Ising model on the square bilayer, with J₁, J₁′, J₂′, W and h

The infinite square bilayer consists of the integer points (x, y, z) with z = 0 or 1, with metric R² = x² + y² + z². Each site has a spin σ = ±1, and H = Σ J σᵢσⱼ + Σ W σᵢσⱼσₖ − Σ h σᵢ, counting each pair once, with couplings labelled by symmetry class. W acts on every image of the right triangle (0,0,0), (1,0,0), (0,1,0) (4 per site).

class | R² | example | pairs per site
1 | 1 | (0,0,0) to (1,0,0), Δz = 0 | 2
1′ | 1 | (0,0,0) to (0,0,1), Δz = ±1 | 1/2
2′ | 2 | (0,0,0) to (1,1,0), Δz = 0 | 2

Bound the ground-state energy per site, E₀, for (J₁, J₁′, J₂′, W, h) = (5, −1, −2, 2, 21), (5, −4, 4, −1, 5) and (3, 2, 1, 1, 9).

With spatial averages M = ⟨σ⟩, C = ⟨σᵢσⱼ⟩ and T = ⟨σᵢσⱼσₖ⟩, the energy per site is E = 2J₁C₁ + (1/2)J₁′C₁′ + 2J₂′C₂′ + 4WT − hM. An inequality that holds in every state of a small cluster can be averaged over all the cluster's symmetry images. That makes it a linear constraint on these moments in any configuration, periodic or not. Below, a, b, c, … are the values on a cluster's sites, in order, and brackets give the classes of their pairs. Each step adds a constraint that the last optimum violates, and minimizes E again. The steps were picked from a wider search, with the final certificate known.

For (5, −1, −2, 2, 21), E = −21M + 10C₁ − (1/2)C₁′ − 4C₂′ + 8T. Term by term, E ≥ −87/2 at the moments (M, C₁, C₁′, C₂′, T) = (1, −1, 1, 1, −1).
On the pair a (0,0,0), b (1,0,0) [in class 1], L₁ = ⟨(1−a)(1−b)⟩ = 1 − 2M + C₁ ≥ 0. It was −2 at the last optimum; now linear programming gives E ≥ −47/2 at (1, 1, 1, 1, −1).
On the right triangle a (0,0,0), b (1,0,0), c (0,1,0) [bc in class 2′; abc in T], ⟨(1−a)(1−b)(1+c) + (1−a)(1+b)(1−c)⟩ = 2 − 2M − 2C₂′ + 2T, so L₂ = 1 − M − C₂′ + T ≥ 0. It was −2; now E ≥ −37/2 at (0, −1, 1, 0, −1).
On (0,0,0), (1,0,0), (0,1,0) [ab, ac in class 1; bc in 2′], ⟨(a+b+c)²⟩ = 3 + 4C₁ + 2C₂′ ≥ 1, as the sum is odd, so L₃ = 1 + 2C₁ + C₂′ ≥ 0. It was −1; now E ≥ −35/2 at (1/3, −1/3, 1, −1/3, −1).
On the square a (0,0,0), b (1,0,0), c (0,1,0), d (1,1,0) [ab, ac, bd, cd in 1; ad, bc in 2′], ⟨(a+b+c+d−1)²⟩ = 5 − 8M + 8C₁ + 4C₂′ ≥ 1, so L₄ = 1 − 2M + 2C₁ + C₂′ ≥ 0. It was −2/3; now E ≥ −31/2 at (1, 1, 1, −1, −1).
On (0,0,0), (1,1,0) [in class 2′], L₅ = ⟨(1−a)(1−b)⟩ = 1 − 2M + C₂′ ≥ 0. It was −2; now E ≥ −15 at (1/2, 0, 1, 0, −1/2).
The certificate is E + 15 = (5/2)L₁ + 8L₂ + (15/4)L₄ + (1/4)L₅ + (1/2)(1 − C₁′), in which no term is negative. From above, a search of periodic cells suggests σ = −1 only at (0,0,0), (0,0,1), with periods (2,0,0), (0,2,0) (8-site cell). Per cell 8 of 16, 0 of 4 and 8 of 16 pairs are antiparallel, which matches the optimum, so E₀ = −15.
Relative to the ordering energy (a uniformly random configuration’s energy minus this one’s), 15, the gap went 190%, 57%, 23%, 17%, 3.3%, 0, and dropping one constraint reopens it to 17% (L₁), 57% (L₂), 17% (L₄) or 3.3% (L₅). For general couplings the multipliers are (h − 4J₂′ − 12W)/2 on L₁, 4W on L₂, (4J₁ + 4J₂′ + 12W − h)/4 on L₄, (4J₂′ + 4W + h − 4J₁)/4 on L₅ and −J₁′/2 on (1 − C₁′). Varying W alone, the proof holds for 7/4 ≤ W ≤ 29/12. Below 7/4 the structure is beaten by σ = −1 only where x + y ≡ 0 mod 2 (4-site cell), with moments (0, −1, 1, 1, 0).

For (5, −4, 4, −1, 5), E = −5M + 10C₁ − 2C₁′ + 8C₂′ − 4T. With L₁ to L₅, E ≥ −14 at (0, 0, 1, −1, 1).
On (0,0,0), (1,0,0), (0,1,0) [ab, ac in 1; bc in 2′; abc in T], L₆ = ⟨(1−a)(1−b)(1−c)⟩ = 1 − 3M + 2C₁ + C₂′ − T ≥ 0. It was −1; now E ≥ −37/3 at (−1/3, 0, 1, −1, 1).
On the sites of L₅, L₇ = ⟨(1+a)(1+b)⟩ = 1 + 2M + C₂′ ≥ 0. It was −2/3; now E ≥ −31/3 at (−1/3, −1/3, 1, −1/3, 1).
On the sites of L₄, ⟨(a+b+c+d+1)²⟩ = 5 + 8M + 8C₁ + 4C₂′ ≥ 1, so L₈ = 1 + 2M + 2C₁ + C₂′ ≥ 0. It was −2/3; now E ≥ −10 at (0, 0, 1, −1, 0).
The certificate is E + 10 = 4L₆ + (5/2)L₇ + L₈ + 2(1 − C₁′) + (1/2)(1 + C₂′). Take σ = −1 only where y ≡ 0 mod 2 (4-site cell). Per cell 4 of 8, 0 of 2 and 8 of 8 pairs are antiparallel, which matches the optimum, so E₀ = −10.
Relative to the ordering energy, 10, the gap went 40%, 23%, 3.3%, 0, and dropping one constraint reopens it to 40% (L₆), 10% (L₇) or 3.3% (L₈). As C₁ = −(1/2)L₇ + (1/2)L₈, any configuration within ε of E₀ has −(1/5)ε ≤ C₁ ≤ (1/2)ε.

For (3, 2, 1, 1, 9), E = −9M + 6C₁ + C₁′ + 2C₂′ + 4T. With L₁ to L₈, E ≥ −26/3 at (1/3, 0, −1, −1/3, −1).
On (0,0,0), (0,0,1) [in class 1′], L₉ = ⟨(1−a)(1−b)⟩ = 1 − 2M + C₁′ ≥ 0. It was −2/3; now E ≥ −8 at (1/3, 0, −1/3, −1/3, −1).
On the square a (0,0,0), b (1,0,0), c (0,1,0), d (1,1,0), add these lines, whose means follow the arrows:
  a + b + c + d → 4M
  2(ab + ac + bd + cd) → 8C₁
  2(ad + bc) → 4C₂′
  3(abc + abd + acd + bcd) → 12T
Over 2⁴ states the least sum is −4, so L₁₀ = 1 + M + 2C₁ + C₂′ + 3T ≥ 0. It was −2; now E ≥ −13/2 at (1/2, 0, 0, 0, −1/2).
The certificate is E + 13/2 = (7/4)L₂ + (9/4)L₄ + (3/4)L₅ + L₉ + (3/4)L₁₀. Take σ = −1 only at (0,0,0), (1,0,1), with periods (2,0,0), (0,2,0) (8-site cell). Per cell 8 of 16, 2 of 4 and 8 of 16 pairs are antiparallel, which matches the optimum, so E₀ = −13/2.
Relative to the ordering energy, 13/2, the gap went 33%, 23%, 0, and dropping one constraint reopens it to 1.1% (L₂), 23% (L₅), 15% (L₉) or 23% (L₁₀). Dropping just L₄ costs nothing. The simpler choice of σ = −1 only where x + y + z ≡ 0 mod 2 (4-site cell) has moments (0, −1, −1, 1, 0), so the certificate's nonzero term is L₅ = 2, and it lies (3/4)·2 = 3/2 above the lower bound.

The searches whose results were kept took 0.7 s.